Eleven spin-polarized electrons on Haldane's sphere at 2l = 29 with V₁ repulsion

N = 11 spin-polarized electrons share the 30 orbitals of one Landau level on a sphere, a finite shell with l = 29/2. That is one flux quantum below the value 2l = 3 N − 3 of Laughlin's ν = 1/3 state. With n_m the number of pairs of angular momentum 2l − m (m odd), and Haldane's pseudopotentials V_m as coefficients,
H = n₁.
Bound the ground-state energy E.

Bounds are rounded outwards (lower ones down, upper ones up). Gaps come from the printed numbers.

The 15 numbers n_m ≥ 0 sum to 55. Spread evenly over the pair states they give 7.21, the mean energy of all 5.5×10⁷ states. The occupations 100000111110000000001111000001 of the L_z orbitals give E ≤ 3.01. An unrestricted determinant (0.1 s) gives E ≤ 2.23. Gaps to the best upper bound are given as shares of the 4.98 gained below that mean.

Minimizing ⟨H⟩ over mean n_m, under conditions that every state obeys, bounds E from below. The rank-k density multipole has the square G_k = 11 + 2 Σ R_k(m) n_m ≥ 0, where the 6j symbol in R_k(m) = 30(−1)^m{29/2 29/2 29−m; 29/2 29/2 k} makes it a polynomial in x = (29 − m)(30 − m)/449.5 − 1: R₁ = x, R₂ = (2697 x² + 6 x − 899)/1792.
The G_k with k ≤ 20 leave the bound at the trivial 0. So does the full linear program, which leaves a gap of 45%.

For cubic O, O†O + OO† has no three-body part, so it constrains the n_m too. Its positivity for O = a†a†a† (T1: 39 blocks up to 5×5, 40 ms) leaves the bound as it is. Adding O = a†a†a (T2: 43 blocks up to 15×15, 0.2 s) leaves the bound as it is. In all, 0.00 ≤ E ≤ 2.23. The lower bound doesn't even rule out a zero-energy state.

The mean n_m for m ≤ 19 at each optimum, and the structure factor from all the unrounded n_m (uncertified):
m | x | spread evenly | linear program | best trial
1 | 0.81 | 7.21 | 0 | 2.23
3 | 0.56 | 6.70 | 18.90 | 8.67
5 | 0.33 | 6.20 | 0 | 8.91
7 | 0.13 | 5.69 | 0 | 5.07
9 | −0.07 | 5.18 | 8.71 | 3.59
11 | −0.24 | 4.68 | 8.53 | 4.41
13 | −0.39 | 4.17 | 5.51 | 5.51
15 | −0.53 | 3.67 | 0 | 5.21
17 | −0.65 | 3.16 | 0.31 | 3.66
19 | −0.76 | 2.66 | 4.69 | 2.18
G_k/11 for k = 1, …, 12, linear program: 0, 0.65, 0, 0.52, 0, 1.05, 3.29, 1.57, 0.76, 0.26, 0, 0.
Best trial: 0.07, 0.20, 0.35, 0.53, 0.92, 1.71, 0.88, 0.87, 0.87, 0.81, 0.73, 0.66.

Adding ⟨H⟩ ≤ 2.23 and extremizing each quantity proves that every ground state has 4.67 ≤ ⟨n₃⟩ ≤ 15.36, 3.11 ≤ ⟨G₆⟩ ≤ 32.49 and G₁ ≤ 11.0. As L(L + 1) = 224.75 G₁, its angular momentum is L ≤ 97/2, out of a possible 209/2.